Certifying the spin gap of a hexagonal prism in the Hubbard model

The 12 sites have one orbital each, and the 18 bonds are 1–2–3–4–5–6, 7–8–9–10–11–12, 1–6, 1–7, 2–8, 3–9, 4–10, 5–11, 6–12 and 7–12. The Hamiltonian is H = −Σ tᵢⱼhᵢⱼ + U Σ nᵢ↑nᵢ↓, where hᵢⱼ = Σσ (c†ᵢσ cⱼσ + h.c.) hops along a bond. The hopping tᵢⱼ is 1.5 on 1–2, 1–6, 2–3, 3–4, 4–5, 5–6, 7–8, 7–12, 8–9, 9–10, 10–11 and 11–12, and 1 on the other bonds, with U = 4.

For 11 electrons in this finite lattice model, E(S) is the lowest energy with total spin S. Which spin lies lowest, and by how much?

Bounds are rounded outwards (lower ones down, upper ones up, after a tiny safety margin that can shift even round values). Gaps and percentages come from the rounded numbers.

The one-electron levels are ±4, ±2.500 (twice), ±2 and ±0.500 (twice), so 11 free electrons leave an open shell, with three in the two orbitals at −0.500. The table has the first four of the six possible spins.

S | multiplets | free electrons | E(S) ≤ (Lanczos vector)
1/2 | 339,768 | −23.50 | −15.610
3/2 | 283,140 | −22.50 | −14.919
5/2 | 94,380 | −20.00 | −13.354
7/2 | 13,728 | −15.50 | −10.619

The trial states suggest Δ = E(3/2) − E(1/2) ≈ 0.691, but a positive lower bound on Δ needs a lower bound on E(3/2) above −15.610. We minimize ⟨H⟩ over moments for which ⟨A†B⟩ is a positive semidefinite matrix, and verify the dual solution in interval arithmetic. The sector enters as ⟨A†Z⟩ = 0 for Z = Σnᵢ − 11 and the total Sᶻ − S and S⁺, which annihilate a multiplet's top state. Moments are averaged over the 24 permutations of the sites that preserve H. Rung 0 draws A and B from 1, cᵢσ, nᵢ, nᵢ↑nᵢ↓, cᵢ↑cᵢ↓ and the spins Sᵢ, and each later rung adds a family, all together with adjoints, spin-rotated images and i ↔ j.

rung | added | moments | seconds | E(1/2) ≥ | E(3/2) ≥ | Δ ≥ | Δ ≤
0 | – | 73 and 73 | 0.1 | −23.501 | −22.501 | −6.891 | 8.582
1 | nᵢ↓cᵢ↑ on the 12 sites | 101 and 101 | 0.1 | −17.414 | −16.627 | −1.017 | 2.495
2 | Sᶻᵢcⱼ↑ + S⁻ᵢcⱼ↓ on the 18 bonds | 239 and 239 | 0.6 | −16.569 | −15.875 | −0.265 | 1.650
3 | Sᶻᵢcₖ↑ + S⁻ᵢcₖ↓ on the 24 pairs i, k two bonds apart | 567 and 567 | 3.9 | −16.374 | −15.757 | −0.147 | 1.455
4 | c†ⱼ↓cᵢ↑cᵢ↓ on the 18 bonds | 886 and 886 | 6.6 | −16.345 | −15.718 | −0.108 | 1.426
5 | nᵢcⱼ↑ on the 18 bonds | 1279 and 1279 | 17 | −16.234 | −15.599 | 0.011 | 1.315
6 | c†ᵢσ cⱼσ′ and cᵢσ cⱼσ′ on the 18 bonds | 1463 and 1463 | 24 | −16.230 | −15.596 | 0.014 | 1.311

Rung 5 is the first to prove Δ > 0, and the last bracket is 188% as wide as the expected gap. For the other spins, rung 1 without the condition on S⁺ gives E(S) ≥ −14.847 for all S ≥ 5/2. So the ground state is a doublet, and these bounds put every other spin at least 0.014 higher. The differences of each rung's two lower bounds, 0.787, 0.694, 0.617, 0.627, 0.635 and 0.634 from rung 1 on, are only estimates. At rung 6, a rotation-invariant mixture with only ⟨S²⟩ ≥ 15/4 has 701 moments and gives E(3/2) ≥ −16.243, a loss of 0.647. Keeping Sᶻ = 3/2 but dropping the condition on S⁺ gives −15.596, with no loss at these digits.

Some uncertified moments at rung 6, beside the symmetry-averaged trial states', are:

moment | S = 1/2, optimum | S = 1/2, trial | S = 3/2, optimum | S = 3/2, trial
⟨Sᶻ₁⟩ | 0.042 | 0.042 | 0.125 | 0.125
⟨h₁₂⟩ | 1.088 | 1.120 | 0.984 | 0.994
⟨h₁₇⟩ | 0.306 | 0.222 | 0.474 | 0.471
electrons per orbital at −2.500 | 1.908 | 1.905 | 1.870 | 1.904
electrons per orbital at −2.000 | 1.908 | 1.895 | 1.831 | 1.883
electrons per orbital at −0.500 | 1.260 | 1.369 | 1.040 | 1.002
electrons per orbital at 0.500 | 0.297 | 0.164 | 0.591 | 0.537
electrons per orbital at 2.000 | 0.078 | 0.093 | 0.067 | 0.098

For other values of U the first rungs give these lower bounds on Δ.

U | E(1/2) ≤ | E(3/2) ≤ | difference | rung 1 | rung 2 | rung 3 | rung 4 | rung 5 | rung 6
−8 | −51.300 | −46.591 | 4.709 | 1.867 | 2.353 | 2.500 | 2.769 | 3.619 | 3.629
−2 | −29.035 | −27.569 | 1.466 | 0.802 | 0.914 | 0.995 | 1.083 | 1.260 | 1.263
1 | −21.134 | −20.272 | 0.862 | 0.594 | 0.704 | 0.748 | 0.764 | 0.792 | 0.794
2 | −19.035 | −18.263 | 0.772 | 0.062 | 0.350 | 0.426 | 0.456 | 0.522 | 0.527
8 | −11.300 | −10.700 | 0.600 | −2.453 | −1.112 | −0.892 | −0.837 | −0.615 | −0.613
16 | −7.753 | −7.377 | 0.376 | −3.313 | −1.629 | −1.303 | −1.191 | −0.902 | −0.897